Sturmian bounds for H₈⁷⁺ as a piece of the triangular lattice

Nuclei 1–8, each of charge 1, are fixed in the xy plane at (0,4), (1,1), (1,3), (2,0), (2,2), (3,1), (3,3) and (4,4), with x in units of 0.5 and y in units of 0.5√3. An electron in ℝ³, at distances r₁, …, r₈ from them, has H = −½Δ − 1/r₁ − … − 1/r₈ in atomic units. We enclose its ground energy E.

Bounds are rounded outwards (lower ones down, upper ones up), and the ratios Mv/v up for E's lower bound and down for its upper one. Gaps and percentages of −E come from the printed bounds.

The point group C₂v makes the sites within {1,8}, {2,6} and {3,7} equivalent. The table gives the distances Rᵢⱼ, the potential of the other charges Zⱼ, and ⟨H⟩ (rounded up) in each nucleus's own 1s orbital. Distances, overlaps and matrices are shown rounded, but used unrounded.
site | to 1 | to 2 | to 3 | to 4 | to 5 | to 6 | to 7 | to 8 | Σ Zⱼ/Rᵢⱼ | 1s energy
1 | 0 | 2.65 | 1 | 3.61 | 2 | 3 | 1.73 | 2 | 3.57 | −3.67
2 | 2.65 | 0 | 1.73 | 1 | 1 | 1 | 2 | 3 | 4.79 | −4.38
3 | 1 | 1.73 | 0 | 2.65 | 1 | 2 | 1 | 1.73 | 5.03 | −4.58
4 | 3.61 | 1 | 2.65 | 0 | 1.73 | 1 | 2.65 | 3.61 | 3.89 | −3.78
5 | 2 | 1 | 1 | 1.73 | 0 | 1 | 1 | 2 | 5.58 | −4.89
Site 5 gives E ≤ −4.89, and merging all 8 units of charge gives E ≥ −32.

In the inner product of −½Δ + k²/2, k/rᵢ = Σₙ Pᵢₙ/n, where Pᵢₙ projects on the n² Sturmians of shell n about site i (hydrogen orbitals, all with exponent k). So H ≥ −k²/2 exactly when K = Σ ZᵢPᵢₙ/n is at most k (Birman–Schwinger). Past shell N, replacing 1/n by 1/(N+1) raises K and gives a lower bound on E, while replacing it by 0 gives an upper bound. As Σₙ Pᵢₙ = 1, either leaves a finite matrix.

For N = 1, K ≤ 4 + ½Σ ZᵢPᵢ₁, and that sum's nonzero eigenvalues are those of Mᵢⱼ = S(Rᵢⱼ)Zⱼ, with the overlap S(R) = (1+kR)e^(−kR). For a positive v, the top one lies between the least and greatest (Mv)ᵢ/vᵢ (Collatz–Wielandt). At k = 4.6, S(1) = 0.056, S(1.73) = 0.0031, S(2) = 0.0010 and the rest are under 0.0005. Here are M, with its columns summed over equivalent sites, and a v:
M | 1,8 | 2,6 | 3,7 | 4 | 5 | v | Mv/v
1 | 1.001 | <0.001 | 0.059 | <0.001 | 0.001 | 1 | 1.124
2 | <0.001 | 1.056 | 0.004 | 0.056 | 0.056 | 3 | 1.153
3 | 0.059 | 0.004 | 1.056 | <0.001 | 0.056 | 2 | 1.177
4 | <0.001 | 0.113 | <0.001 | 1 | 0.003 | 2 | 1.174
5 | 0.002 | 0.113 | 0.113 | 0.003 | 1 | 3 | 1.191
So K ≤ 4 + 1.191/2 ≤ 4.6, and E ≥ −10.58.
For the upper bound, K ≥ Σ ZᵢPᵢ₁. At k = 2.2, S(1) = 0.355, S(1.73) = 0.106, S(2) = 0.066, S(2.65) = 0.020, S(3) = 0.010 and S(3.61) = 0.0032. Here are M, with its columns summed over equivalent sites, and a v:
M | 1,8 | 2,6 | 3,7 | 4 | 5 | v | Mv/v
1 | 1.066 | 0.031 | 0.461 | 0.003 | 0.066 | 5 | 2.338
2 | 0.031 | 1.355 | 0.173 | 0.355 | 0.355 | 11 | 2.250
3 | 0.461 | 0.173 | 1.355 | 0.020 | 0.355 | 11 | 2.202
4 | 0.006 | 0.709 | 0.040 | 1 | 0.106 | 8 | 2.221
5 | 0.133 | 0.709 | 0.709 | 0.106 | 1 | 14 | 2.222
So K reaches 2.202 ≥ 2.2, and E ≤ −2.42.

More shells, with k tuned, give these bounds in interval arithmetic. Only functions invariant under C₂v are needed, as the ground state is positive.
N | functions | tail 8/(N+1) | lower | upper | gap/(−E) | time
1 | 5 | 4 | −10.6 | −2.4 | 142% | 40 ms
2 | 18 | 8/3 | −6.90 | −3.75 | 55% | 30 ms
3 | 44 | 2 | −6.10 | −4.71 | 24% | 40 ms
4 | 86 | 8/5 | −5.88 | −5.29 | 10% | 50 ms
6 | 236 | 8/7 | −5.792 | −5.702 | 1.6% | 0.1 s
8 | 500 | 8/9 | −5.780 | −5.755 | 0.43% | 0.3 s
12 | 1498 | 8/13 | −5.7745 | −5.7683 | 0.11% | 3.1 s
13 | 1869 | 4/7 | −5.7741 | −5.7690 | 0.088% | 5.7 s
From N = 8 to 13 the gap falls like N^−3.3. The upper bound passes site 5's −4.89 by N = 4. An uncertified Ritz calculation in 380 Gaussians gives −5.7721.

A cut only misprices the weight beyond it. Here, uncertified, are the N = 13 trial state's weights ⟨Pᵢₙ⟩ in percent, the Gaussians' ⟨1/rᵢ⟩ = −∂E/∂Zᵢ, and the same derivative of the N = 2 lower bound.
site | n=1 | 2 | 3 | 4 | 5 | 6 | n>6 | ⟨1/rᵢ⟩ | at N=2
1 | 1.3 | 7.1 | 20.0 | 29.0 | 22.5 | 11.0 | 9.1 | 0.553 | 0.984
2 | 14.3 | 28.9 | 30.1 | 17.3 | 6.3 | 1.6 | 1.5 | 0.945 | 1.51
3 | 19.7 | 33.0 | 28.8 | 12.0 | 4.2 | 1.1 | 1.2 | 1.05 | 1.29
4 | 2.7 | 10.6 | 22.3 | 25.5 | 19.6 | 11.2 | 8.1 | 0.603 | 1.19
5 | 44.8 | 37.6 | 14.8 | 1.7 | 0.6 | 0.1 | 0.4 | 1.46 | 1.78
So ⟨−½Δ⟩ ≈ −5.772 + 2×0.553 + 2×0.945 + 2×1.05 + 0.603 + 1.46 ≈ 1.4. Cutting only some sites from 8 shells to 2 drops the lower bound from −5.780 to −6.282 for {1,8} (8.7% of −E), −5.986 for {4} (3.6%), −5.957 for {2,6} (3.1%), −5.908 for {3,7} (2.2%) and −5.789 for {5} (0.16%).

Changing the charge of {1,8}, at N = 8:
charge | E
0.25 | [−5.020, −5.003]
0.5 | [−5.260, −5.239]
0.75 | [−5.512, −5.489]
1 | [−5.780, −5.755]
1.25 | [−6.068, −6.040]
1.5 | [−6.382, −6.350]
E is concave in it, with slope −2⟨1/r₁⟩. So the chords from 1 to 0.5 and 1.25 prove 0.49 ≤ ⟨1/r₁⟩ ≤ 0.626.